The Ising ferromagnet in a field on a three-dimensional net with coordination 6 and 8, from its Lee–Yang zeros

The infinite net has sites A and B in each cell (r₁,r₂,r₃). The bonds are A–A(0,0,1), A–B, A–B(1,0,0), A–B(0,−1,0), A–B(0,0,−1), B–B(0,1,0), B–B(0,0,1) and their translates, where a bare letter means cell 0. Relative to all spins up, each bond of unlike spins has weight u = e^(−2βJ) = 5/6, and each down spin z = e^(−2βh) = 1/3. Bound p = lim (ln Z)/N per site.

Bounds are rounded outwards (lower ones down, upper ones up), and the table's gaps come from the printed numbers.

By Lee and Yang all zeros lie at z = e^(iθ), so p is the mean of g(x) = ½ ln(4/9 + (1/3)x) over x = 2 − 2cos θ in [0, 4], and g's derivatives alternate in sign. The cluster expansion p = Σ bₖzᵏ gives cₖ = ⟨cos kθ⟩ = −k bₖ, and then ⟨x⟩ = 2 − 2c₁, ⟨x²⟩ = 6 − 8c₁ + 2c₂, and so on.

A cell has one site of coordination 6 and one site of coordination 8, seven bonds, three triangles and eight four-rings. Expanding the density of down spins on Weitz's tree of self-avoiding walks gives, per cell of two sites:
2b₁ = u⁶ + u⁸, so c₁ ≈ −0.2837
2b₂ = u¹⁰ + (5/2)u¹² − 2u¹⁴ − (5/2)u¹⁶, so c₂ ≈ −0.1509
2b₃ = 2u¹⁴ + 9u¹⁶ − (29/3)u¹⁸ − 19u²⁰ + 8u²² + (31/3)u²⁴, so c₃ ≈ −0.08816
2b₄ = 8u¹⁸ + (59/2)u²⁰ − 40u²² − (471/4)u²⁴ + 69u²⁶ + 148u²⁸ − 45u³⁰ − (209/4)u³², so c₄ ≈ −0.04471
2b₅ = u²⁰ + 38u²² + 90u²⁴ − 171u²⁶ − 654u²⁸ + (2266/5)u³⁰ + 1356u³² − 554u³⁴ − 1152u³⁶ + 298u³⁸ + (1476/5)u⁴⁰, so c₅ ≈ −0.009009
2b₆ = 17u²⁴ + 161u²⁶ + 290u²⁸ − (2693/3)u³⁰ − (6517/2)u³² + 2699u³⁴ + (61175/6)u³⁶ − 4672u³⁸ − (28919/2)u⁴⁰ + (14575/3)u⁴² + 9005u⁴⁴ − 2149u⁴⁶ − (10739/6)u⁴⁸, so c₆ ≈ 0.01498

For k = 0, 1, …, the moments mₖ = ⟨xᵏ⟩ begin 1, then about 2.56747, 7.96806, 26.8775, 94.6486, 342.009. The means of (4 − x)xᵏ begin about 1.43253, 2.30181, 4.99477, 12.8612, 36.5853. These means, and the rules and series below, use the unrounded cₖ.

A Gauss, Radau or Lobatto rule replaces the spectrum by a few weighted nodes with the same moments up to order K, fixing none, one or both ends of x's range as nodes. The others are the roots of a polynomial that is orthogonal under the weight which vanishes at those ends. The rule integrates a Hermite interpolant of g, whose remainder has one sign, so rules with a node at 0 give lower bounds and the others upper bounds.
K = 1: Lobatto gives 0.3581 g(0) + 0.6419 g(4) ≈ −0.1452 + 0.1847, so p ≥ 0.039.
   Gauss gives g(2.567), so p ≤ 0.132.
K = 2: Radau gives 0.1727 g(0) + 0.82729 g(3.1035) ≈ −0.0700 + 0.1619, so p ≥ 0.091.
   Radau gives 0.5986 g(1.607) + 0.4014 g(4) ≈ −0.0060 + 0.1155, so p ≤ 0.110.
K = 3: Lobatto gives 0.092940 g(0) + 0.57964 g(2.1699) + 0.32742 g(4) ≈ −0.0377 + 0.0449 + 0.0942, so p ≥ 0.1014.
   Gauss, from the roots of x² − 4.66492x + 4.00898, gives 0.40179 g(1.1361) + 0.59821 g(3.5289) ≈ −0.03910 + 0.14443, so p ≤ 0.1054.
K = 4: Radau, from the roots of x² − 5.2285x + 5.7581, gives 0.05246 g(0) + 0.43022 g(1.5768) + 0.51732 g(3.6517) ≈ −0.02127 − 0.00654 + 0.13135, so p ≥ 0.10354.
   Radau, from the roots of x² − 3.7306x + 2.5077, gives 0.2897 g(0.8796) + 0.45992 g(2.8510) + 0.25034 g(4) ≈ −0.04408 + 0.07652 + 0.07202, so p ≤ 0.10446.

Gaps are relative to the last row's midpoint, p ≈ 0.104.
K | p ≥ | p ≤ | gap/p
5 | 0.10402 | 0.10426 | 0.23%
6 | 0.104148 | 0.104205 | 0.055%
7 | 0.104178 | 0.104194 | 0.015%
These rules and 7 exact moments took 3 s. The cluster expansion begins with about 0.09458 + 0.008384 + 0.001088 + 0.0001380 ≈ 0.1042. Over a range of z, K = 7 gives:
z | p ≥ | p ≤
1/10 | 0.029158 | 0.029159
1/4 | 0.076151 | 0.076154
1/3 | 0.104178 | 0.104194
1/2 | 0.16485 | 0.16513
3/4 | 0.2666 | 0.2705
9/10 | 0.328 | 0.342

The magnetization is M = ⟨(8/9)/(4/9 + (1/3)x)⟩. That function's derivatives have the opposite signs, so the K = 7 rules swap sides and give 0.76962 ≤ M ≤ 0.76984. Using only |cₖ| ≤ 1 beyond order 7 would leave a gap of 5.4×10⁻⁵ in p, 3.4 times the one in the row K = 7.